A lower bound worked in full for HPN⁺, (4e, 4o)

The model geometry is linear, with these bond lengths in Å: P–N 1.49; P–H 1.44. H is the Coulomb Hamiltonian of 4 electrons in the 4 natural orbitals of a ¹A₁ CASSCF/def2-TZVP solution, with 9 inner orbitals (7 a₁, 1 b₁, 1 b₂) kept full.

Orbitals (C2v labels; main atomic weights):
1 (b₁), 2 (b₂): π(P–N); N 2p 52%, P 3p 46%
3 (b₁), 4 (b₂): π*(P–N); P 3p 52%, N 2p 47%

With E_pq = Σ_σ a†_pσ a_qσ, and leaving out the constant energy of the nuclei and inner orbitals, H = Σ h_pq E_pq + ½ Σ (pq|rs)(E_pq E_rs − δ_qr E_ps). The integrals below, rounded to whole millihartrees (mEh), define this finite model, whose lower bounds say nothing about the continuum. Those not related to them by permutation symmetry are zero.
h₁₁ = −2043, h₂₂ = −2043, h₃₃ = −1764, h₄₄ = −1764, h₁₃ = 217, h₂₄ = 217
(11|11) = 469, (22|22) = 469, (33|33) = 484, (44|44) = 484, (11|22) = 431, (11|33) = 464, (11|44) = 428, (22|33) = 428, (22|44) = 464, (33|44) = 443
(12|12) = 19, (13|13) = 151, (14|14) = 14, (23|23) = 14, (24|24) = 151, (34|34) = 21
(11|13) = −78, (11|24) = −71, (12|14) = −3, (12|23) = −3, (12|34) = 18, (13|22) = −71, (13|24) = 122, (13|33) = −80, (13|44) = −73, (14|23) = 14, (14|34) = −3, (22|24) = −78, (23|34) = −3, (24|33) = −73, (24|44) = −80

Enclose its lowest singlet energy E by a trial state and a certificate short enough to check.

Energy bounds are rounded outwards (lower ones down, upper ones up), and floors on eigenvalues are rounded down. Gaps come from the printed energies.

The determinant Φ with occupations |2200⟩ has E₀ = 2h₁₁ + 2h₂₂ + (11|11) + (22|22) + 4(11|22) − 2(12|12) = −5548. These orthogonal functions have its spin:
E₃₁E₄₂Φ, with squared norm 4 and coupling to Φ 4(13|24) − 2(14|23) = 460
E₃₁²Φ/2, with coupling to Φ (13|13) = 151, lies −2h₁₁ + 2h₃₃ − (11|11) + (33|33) − 4(11|22) + 4(22|33) + 2(12|12) − 2(23|23) = 571 above it
E₄₂²Φ/2, with coupling to Φ (24|24) = 151
E₃₁²E₄₂²Φ/4, with coupling to Φ 0
On Φ and these, H − E₀ has the lower triangle [0; 460, 3440; 151, 452, 571; 151, 452, 0, 571; 0, 460, 151, 151, 1190]. The coefficients 1, −0.09, −0.19, −0.19, 0.07 give E ≤ −5548 − 105.5512/1.1095 ≤ −5643.13. Full CI, which is numerically exact, gives E ≤ −5646.704, so the correlation energy E₀ − E is 98.704 mEh.

On 4 electrons, H is a sum over pairs of K = (h + h′)/3 + v, where h and h′ act on the pair's two electrons and v is their repulsion. A singlet has on average 3 singlet and 3 triplet pairs. Each costs at least K's lowest eigenvalue for its spin (the D condition). The normalized pair 11 has 2×(−2043)/3 + 469 = −893.0, and 12 has (−2043 − 2043)/3 + 431 ± 19. Here are K's blocks, as rounded lower triangles, each with a floor on its eigenvalues that was proved by exact elimination.
Singlet 11, 13, 22, 24, 33, 44: [−893.0; −8.0, −654.0; 19.0, −4.2, −893.0; −4.2, 32.0, −8.0, −654.0; 151.0, −10.8, 14.0, −4.2, −692.0; 14.0, −4.2, 151.0, −10.8, 21.0, −692.0] ≥ −981.9
Singlet 12, 14, 23, 34: [−912.0; −1.7, −827.0; −1.7, 140.0, −827.0; 136.0, −3.7, −3.7, −712.0] ≥ −980.9
Triplet 12, 14, 23, 34: [−950.0; 4.3, −855.0; −4.3, −104.0, −855.0; 108.0, 2.3, −2.3, −754.0] ≥ −998.0
Triplet 13, 24: [−956.0; 4.0, −956.0] ≥ −960.0
So E ≥ −3×981.9 − 3×998.0 = −5939.7, a gap of 297% of the correlation energy.

Holes give the Q condition. The full shell has the Fock elements F₁₁ = −2043 + 469 + 2×431 − 19 + 2×464 − 151 + 2×428 − 14 = 888, F₂₂ = −2043 + 469 + 2×431 − 19 + 2×428 − 14 + 2×464 − 151 = 888, F₃₃ = −1764 + 484 + 2×464 − 151 + 2×428 − 14 + 2×443 − 21 = 1204, F₄₄ = −1764 + 484 + 2×428 − 14 + 2×464 − 151 + 2×443 − 21 = 1204, F₁₃ = −223 and F₂₄ = −223, and the energy tr(h + F) = −3430. Its 4 holes have −F for h and the same repulsion, and form 3 singlet and 3 triplet pairs.
Singlet 11, 13, 22, 24, 33, 44: [−123.0; −5.2, −82.3; 19.0, −4.2, −123.0; −4.2, 32.0, −5.2, −82.3; 151.0, −8.0, 14.0, −4.2, −318.7; 14.0, −4.2, 151.0, −8.0, 21.0, −318.7] ≥ −409.9
Singlet 12, 14, 23, 34: [−142.0; 0.3, −255.3; 0.3, 140.0, −255.3; 136.0, −1.7, −1.7, −338.7] ≥ −408.3
Triplet 12, 14, 23, 34: [−180.0; 6.3, −283.3; −6.3, −104.0, −283.3; 108.0, 4.3, −4.3, −380.7] ≥ −427.8
Triplet 13, 24: [−384.3; 4.0, −384.3] ≥ −388.4
So E ≥ −3430 − 3×409.9 − 3×427.8 = −5943.1, a gap of 300%.

Subtracting squares first does better. Let γ_pq = ⟨E_pq⟩ and Γ_pq,rs = Σ_στ ⟨a†_pσ a†_qτ a_sτ a_rσ⟩ = Γ_qp,sr = Γ_rs,pq in a real state, so that ⟨H⟩ = Σ h_pq γ_pq + ½ Σ (pr|qs) Γ_pq,rs. ‖B‖² is ⟨B†B⟩ summed over any spin components, P†_pq = a†_p↑a†_q↓ + a†_q↑a†_p↓ (one term if p = q), and σ_pq = a†_p σ a_q with Pauli's matrices.
s₁ = ‖E₁₃ + E₂₄ + 0.37E₃₁ + 0.37E₄₂‖² = 0.1369γ₁₁ + 0.1369γ₂₂ + γ₃₃ + γ₄₄ + 1.1369Γ₁₃,₃₁ + 1.1369Γ₂₄,₄₂ + 0.74Γ₁₁,₃₃ + 1.48Γ₁₂,₃₄ + 2.2738Γ₁₄,₃₂ + 0.74Γ₂₂,₄₄
s₂ = ‖P†₁₁ + P†₂₂ + 0.24P†₃₃ + 0.24P†₄₄‖² = 2.1152 − γ₁₁ − γ₂₂ − 0.0576γ₃₃ − 0.0576γ₄₄ + 0.5Γ₁₁,₁₁ + 0.5Γ₂₂,₂₂ + 0.0288Γ₃₃,₃₃ + 0.0288Γ₄₄,₄₄ + Γ₁₁,₂₂ + 0.24Γ₁₁,₃₃ + 0.24Γ₁₁,₄₄ + 0.24Γ₂₂,₃₃ + 0.24Γ₂₂,₄₄ + 0.0576Γ₃₃,₄₄
s₃ = ‖E₁₄ + E₂₃ − 0.07E₁₂ − 0.07E₂₁‖² = 0.0049γ₁₁ + 0.0049γ₂₂ + γ₃₃ + γ₄₄ − 0.14γ₁₃ − 0.14γ₂₄ + 0.0098Γ₁₂,₂₁ + Γ₁₄,₄₁ + Γ₂₃,₃₂ + 0.0098Γ₁₁,₂₂ − 0.14Γ₁₁,₂₄ − 0.14Γ₁₂,₂₃ − 0.14Γ₁₂,₄₁ − 0.14Γ₁₃,₂₂ + 2Γ₁₃,₄₂
s₄ = ‖E₂₄ − E₁₃ + 0.11E₁₁ − 0.11E₂₂‖² = 0.0121γ₁₁ + 0.0121γ₂₂ + γ₃₃ + γ₄₄ − 0.22γ₁₃ − 0.22γ₂₄ + 0.0121Γ₁₁,₁₁ − 0.0242Γ₁₂,₁₂ + Γ₁₃,₃₁ + 0.0121Γ₂₂,₂₂ + Γ₂₄,₄₂ − 0.22Γ₁₁,₁₃ + 0.22Γ₁₂,₁₄ + 0.22Γ₁₂,₃₂ − 2Γ₁₄,₃₂ − 0.22Γ₂₂,₂₄
s₅ = ‖σ₁₃ + σ₂₄ − 0.28σ₃₁ − 0.28σ₄₂‖² = 0.2352γ₁₁ + 0.2352γ₂₂ + 3γ₃₃ + 3γ₄₄ − 2.1568Γ₁₃,₁₃ − 1.0784Γ₁₃,₃₁ − 2.1568Γ₂₄,₂₄ − 1.0784Γ₂₄,₄₂ + 1.68Γ₁₁,₃₃ + 1.12Γ₁₂,₃₄ + 2.24Γ₁₂,₄₃ − 4.3136Γ₁₄,₂₃ − 2.1568Γ₁₄,₃₂ + 1.68Γ₂₂,₄₄
s₆ = ‖E₃₄ − E₄₃ + 0.92E₁₂ − 0.92E₂₁‖² = 0.8464γ₁₁ + 0.8464γ₂₂ + γ₃₃ + γ₄₄ + 1.6928Γ₁₂,₂₁ + 2Γ₃₄,₄₃ − 1.6928Γ₁₁,₂₂ − 3.68Γ₁₃,₂₄ + 3.68Γ₁₄,₂₃ − 2Γ₃₃,₄₄
s₇ = ‖E₃₄ + E₄₃ + 0.97E₁₂ + 0.97E₂₁‖² = 0.9409γ₁₁ + 0.9409γ₂₂ + γ₃₃ + γ₄₄ + 1.8818Γ₁₂,₂₁ + 2Γ₃₄,₄₃ + 1.8818Γ₁₁,₂₂ + 3.88Γ₁₃,₂₄ + 3.88Γ₁₄,₂₃ + 2Γ₃₃,₄₄
s₈ = ‖E₃₃ − E₄₄ + 0.96E₁₁ − 0.96E₂₂‖² = 0.9216γ₁₁ + 0.9216γ₂₂ + γ₃₃ + γ₄₄ + 0.9216Γ₁₁,₁₁ − 1.8432Γ₁₂,₁₂ + 1.92Γ₁₃,₁₃ − 1.92Γ₁₄,₁₄ + 0.9216Γ₂₂,₂₂ − 1.92Γ₂₃,₂₃ + 1.92Γ₂₄,₂₄ + Γ₃₃,₃₃ − 2Γ₃₄,₃₄ + Γ₄₄,₄₄
s₉ = ‖E₂₄ − E₁₃ + 0.03E₄₂ − 0.03E₃₁‖² = 0.0009γ₁₁ + 0.0009γ₂₂ + γ₃₃ + γ₄₄ + 1.0009Γ₁₃,₃₁ + 1.0009Γ₂₄,₄₂ + 0.06Γ₁₁,₃₃ − 0.12Γ₁₂,₃₄ − 2.0018Γ₁₄,₃₂ + 0.06Γ₂₂,₄₄

In ⟨H⟩ − 152.5s₁ − 25s₂ − 38s₃ − 28s₄ − 12.5s₅ − 15s₆ − 9s₇ − 9s₈ − 10.5s₉, these coefficients change:
constant: −2.1152×25 = −52.88
γ₁₁: −2043 − 0.1369×152.5 + 25 − 0.0049×38 − 0.0121×28 − 0.2352×12.5 − 0.8464×15 − 0.9409×9 − 0.9216×9 − 0.0009×10.5 ≈ −2071.81
γ₂₂: −2043 − 0.1369×152.5 + 25 − 0.0049×38 − 0.0121×28 − 0.2352×12.5 − 0.8464×15 − 0.9409×9 − 0.9216×9 − 0.0009×10.5 ≈ −2071.81
γ₃₃: −1764 − 152.5 + 0.0576×25 − 38 − 28 − 3×12.5 − 15 − 9 − 9 − 10.5 = −2062.06
γ₄₄: −1764 − 152.5 + 0.0576×25 − 38 − 28 − 3×12.5 − 15 − 9 − 9 − 10.5 = −2062.06
γ₁₃: 434 + 0.14×38 + 0.22×28 = 445.48
γ₂₄: 434 + 0.14×38 + 0.22×28 = 445.48
Γ₁₁,₁₁: 234.5 − 0.5×25 − 0.0121×28 − 0.9216×9 ≈ 213.37
Γ₁₂,₁₂: 431 + 0.0242×28 + 1.8432×9 ≈ 448.27
Γ₁₂,₂₁: 19 − 0.0098×38 − 1.6928×15 − 1.8818×9 ≈ −23.7
Γ₁₃,₁₃: 464 + 2.1568×12.5 − 1.92×9 = 473.68
Γ₁₃,₃₁: 151 − 1.1369×152.5 − 28 + 1.0784×12.5 − 1.0009×10.5 ≈ −47.41
Γ₁₄,₁₄: 428 + 1.92×9 = 445.28
Γ₁₄,₄₁: 14 − 38 = −24
Γ₂₂,₂₂: 234.5 − 0.5×25 − 0.0121×28 − 0.9216×9 ≈ 213.37
Γ₂₃,₂₃: 428 + 1.92×9 = 445.28
Γ₂₃,₃₂: 14 − 38 = −24
Γ₂₄,₂₄: 464 + 2.1568×12.5 − 1.92×9 = 473.68
Γ₂₄,₄₂: 151 − 1.1369×152.5 − 28 + 1.0784×12.5 − 1.0009×10.5 ≈ −47.41
Γ₃₃,₃₃: 242 − 0.0288×25 − 9 = 232.28
Γ₃₄,₃₄: 443 + 2×9 = 461
Γ₃₄,₄₃: 21 − 2×15 − 2×9 = −27
Γ₄₄,₄₄: 242 − 0.0288×25 − 9 = 232.28
Γ₁₁,₁₃: −156 + 0.22×28 = −149.84
Γ₁₁,₂₂: 19 − 25 − 0.0098×38 + 1.6928×15 − 1.8818×9 ≈ 2.08
Γ₁₁,₂₄: −6 + 0.14×38 = −0.68
Γ₁₁,₃₃: 151 − 0.74×152.5 − 0.24×25 − 1.68×12.5 − 0.06×10.5 = 10.52
Γ₁₁,₄₄: 14 − 0.24×25 = 8
Γ₁₂,₁₄: −142 − 0.22×28 = −148.16
Γ₁₂,₂₃: −6 + 0.14×38 = −0.68
Γ₁₂,₃₂: −142 − 0.22×28 = −148.16
Γ₁₂,₃₄: 244 − 1.48×152.5 − 1.12×12.5 + 0.12×10.5 = 5.56
Γ₁₂,₄₁: −6 + 0.14×38 = −0.68
Γ₁₂,₄₃: 28 − 2.24×12.5 = 0
Γ₁₃,₂₂: −6 + 0.14×38 = −0.68
Γ₁₃,₂₄: 36 + 3.68×15 − 3.88×9 = 56.28
Γ₁₃,₄₂: 28 − 2×38 = −48
Γ₁₄,₂₃: 36 + 4.3136×12.5 − 3.68×15 − 3.88×9 = −0.2
Γ₁₄,₃₂: 244 − 2.2738×152.5 + 2×28 + 2.1568×12.5 + 2.0018×10.5 ≈ 1.22
Γ₂₂,₂₄: −156 + 0.22×28 = −149.84
Γ₂₂,₃₃: 14 − 0.24×25 = 8
Γ₂₂,₄₄: 151 − 0.74×152.5 − 0.24×25 − 1.68×12.5 − 0.06×10.5 = 10.52
Γ₃₃,₄₄: 21 − 0.0576×25 + 2×15 − 2×9 = 31.56
Sharing each, unrounded, among its equal moments gives new integrals, and a new K.
Singlet 11, 13, 22, 24, 33, 44: [−954.47; −0.95, −951.68; 2.08, −0.48, −954.47; −0.48, 4.14, −0.95, −951.68; 10.52, −8.14, 8.00, −4.24, −910.15; 8.00, −4.24, 10.52, −8.14, 31.56, −910.15] ≥ −957.08
Singlet 12, 14, 23, 34: [−956.64; −0.17, −956.68; −0.17, 0.51, −956.68; 2.78, −1.75, −1.75, −940.71] ≥ −957.19
Triplet 12, 14, 23, 34: [−909.24; 0.51, −908.68; −0.51, −0.71, −908.68; 2.78, 4.25, −4.25, −886.71] ≥ −909.59
Triplet 13, 24: [−856.87; 52.14, −856.87] ≥ −909.02
So E ≥ −52.88 − 3×957.19 − 3×909.59 = −5653.22, a gap of 6.6%, and with the short trial state −5653.22 ≤ E ≤ −5643.13.

What each square buys, with the weights optimized afresh each time:
square | E ≥ with those up to it | E ≥ with all but it
s₁ | −5702.8 | −5923
s₂ | −5681.3 | −5662.2
s₃ | −5674.5 | −5667.4
s₄ | −5669.3 | −5663.8
s₅ | −5665.6 | −5667.4
s₆ | −5661.1 | −5664.1
s₇ | −5659.4 | −5661.1
s₈ | −5654.2 | −5659.4
s₉ | −5652.9 | −5654.2

A semidefinite program over all squares of aa, a†a† and a†a (DQG) certifies −5651.23 (a gap of 4.6%, in 0.02 s). Adding T1 and T2′, the sums of two squares of cubic operators whose three-electron terms cancel, gives −5648.128 (a gap of 1.4%, in 0.04 s).